A one-dimensional cluster A₂BC with contact forces

The real line holds two bosons A of mass 1, one particle B of mass 4 and one particle C of mass 1. H = Σpᵢ²/2mᵢ + Σgᵢⱼδ(xᵢ − xⱼ) over six pairs (ħ = 1), where g(AA) = −1, g(AB) = −3, g(AC) = −2 and g(BC) = −1. Is A₂BC stable, and where is the bottom E of its spectrum?

Decimal bounds, including those on the margin of stability, are rounded outwards (lower ones down, upper ones up). Percentages come from the printed bounds.

A pair of reduced mass μ has the cusp exp(−κ|x|), with κ = −μg: κ(AA) = 1 × 1/2 = 1/2, κ(AB) = 3 × 4/5 = 12/5, κ(AC) = 2 × 1/2 = 1 and κ(BC) = 1 × 4/5 = 4/5. So A₂ is bound at −½ × 1/2 × 1 = −1/4, AB is bound at −½ × 12/5 × 3 = −18/5, AC is bound at −½ × 1 × 2 = −1 and BC is bound at −½ × 4/5 × 1 = −2/5.

Hall–Post: the internal kinetic energy is the sum of the pairs' relative ones with weights (mᵢ + mⱼ)/7, and each weight divides that pair's energy. That gives E ≥ −(1/4)/(2/7) − 2 × (18/5)/(5/7) − 2 × 1/(2/7) − (2/5)/(5/7) = −3703/200 = −18.5150.

Barta: E is at least the least Hψ/ψ of any positive ψ. The product ψ of the six cusps cancels every δ, and decays in each gap at the rate a = Σκ of the pairs spanning it. With vᵢ = −∂ᵢ ln ψ/mᵢ, the six orderings up to reflection have
ordering | a | v | Hψ/ψ = −Σ½mv² | probability
AABC | 39/10, 34/5, 14/5 | −39/10, −29/10, 1, 14/5 | −1521/200 − 841/200 − 2 − 98/25 = −1773/100 | 0.1749
AACB | 39/10, 34/5, 28/5 | −39/10, −29/10, 6/5, 7/5 | −1521/200 − 841/200 − 18/25 − 98/25 = −329/20 | 0.0875
ABAC | 39/10, 47/10, 14/5 | −39/10, −1/5, 19/10, 14/5 | −1521/200 − 2/25 − 361/200 − 98/25 = −1341/100 | 0.2531
ABCA | 39/10, 47/10, 39/10 | −39/10, −1/5, 4/5, 39/10 | −1521/200 − 2/25 − 8/25 − 1521/200 = −1561/100 | 0.1817
ACAB | 39/10, 47/10, 28/5 | −39/10, −4/5, −9/10, 7/5 | −1521/200 − 8/25 − 81/200 − 98/25 = −49/4 | 0.1265
BAAC | 28/5, 47/10, 14/5 | −7/5, 9/10, 19/10, 14/5 | −98/25 − 81/200 − 361/200 − 98/25 = −201/20 | 0.1763
The least value, in AABC, proves E ≥ −1773/100 = −17.7300. The probabilities go as 1/Πa, and averaging with their unrounded values gives E ≤ −14.0923.

The v need not be a gradient. Squaring ∂ᵢ + mᵢvᵢ proves E ≥ −max Σ½mv² whenever the separation speeds of two neighbours, before and after their exchange, add up to at least −2g: 2 for AA, 6 for AB, 4 for AC and 2 for BC. The optimum rounds to this, with v reversed and negated in mirror images.
ordering | v | Σ½mv²
AABC | −3.55, −2.55, 0.89, 2.51 | 14.28675
AACB | −3.66, −2.66, 0.96, 1.34 | 14.2876
ABAC | −3.67, −0.41, 2.15, 3.14 | 14.3117
ABCA | −3.66, −0.22, 0.78, 3.79 | 14.28085
ACAB | −3.97, −1.36, −0.98, 1.58 | 14.27825
BAAC | −1.66, 1.08, 2.08, 3.47 | 14.27805
In ABAC, for instance, AB has 3.26 + 2.74 = 6 with BAAC, BA has 2.56 + 3.44 = 6 with AABC and AC has 0.99 + 3.01 = 4 with ABCA. Hence E ≥ −14.3117.

For an upper bound, let the rate in a gap depend freely on the two groups that it separates: a = 3.8 for A–ABC, 5.9 for B–A₂C, 2.9 for C–A₂B, 6.5 for A₂–BC and 4.9 for AB–AC.
ordering | probability, rounded to sum to 1 | v | Σ½mv² | contacts Σga
AABC | 0.1874 | −3.8, −2.7, 0.9, 2.9 | 16.69 | −3.8 − 19.5 − 2.9 = −26.2
AACB | 0.0921 | −3.8, −2.7, 0.6, 1.475 | 15.40 | −3.8 − 13 − 5.9 = −22.7
ABAC | 0.2485 | −3.8, −0.275, 2, 2.9 | 13.58 | −11.4 − 14.7 − 5.8 = −31.9
ABCA | 0.1897 | −3.8, −0.275, 1.1, 3.8 | 15.20 | −11.4 − 4.9 − 7.6 = −23.9
ACAB | 0.1222 | −3.8, −1.1, −1, 1.475 | 12.68 | −7.6 − 9.8 − 17.7 = −35.1
BAAC | 0.1601 | −1.475, 1, 2, 2.9 | 11.06 | −17.7 − 4.9 − 5.8 = −28.4
The unrounded entries give E ≤ −14.1764, and sums of 3, 8 and 24 such functions, with identical particles told apart and then symmetrized, give −14.1955, −14.2214 and −14.2253 (0.78 s).

Against E ≤ −14.2253, relative gaps are 30% for Hall–Post, 25% for Barta and 0.45% for the unrounded v, whose bound is −14.2895 (10 ms). Uncertified, the optimum's multipliers (and the trial state) give probability 0.242 (0.248) to ABAC, 0.210 (0.198) to AABC and 0.200 (0.193) to ABCA, the trial state's three likeliest orderings, while ⟨δ⟩ is 1.84 (1.84) for AA, 2.90 (2.89) for AB, 1.84 (1.82) for AC and 1.97 (2.02) for BC.

The same bound on the fragments gives thresholds of at least −8.6744 for C + A₂B, at least −6.1819 for A + ABC, −23/5 for AB + AC, at least −2.8728 for B + A₂C and −13/20 for A₂ + BC. So A₂BC is stable, by at least 5.5509, or about 39% of |E|.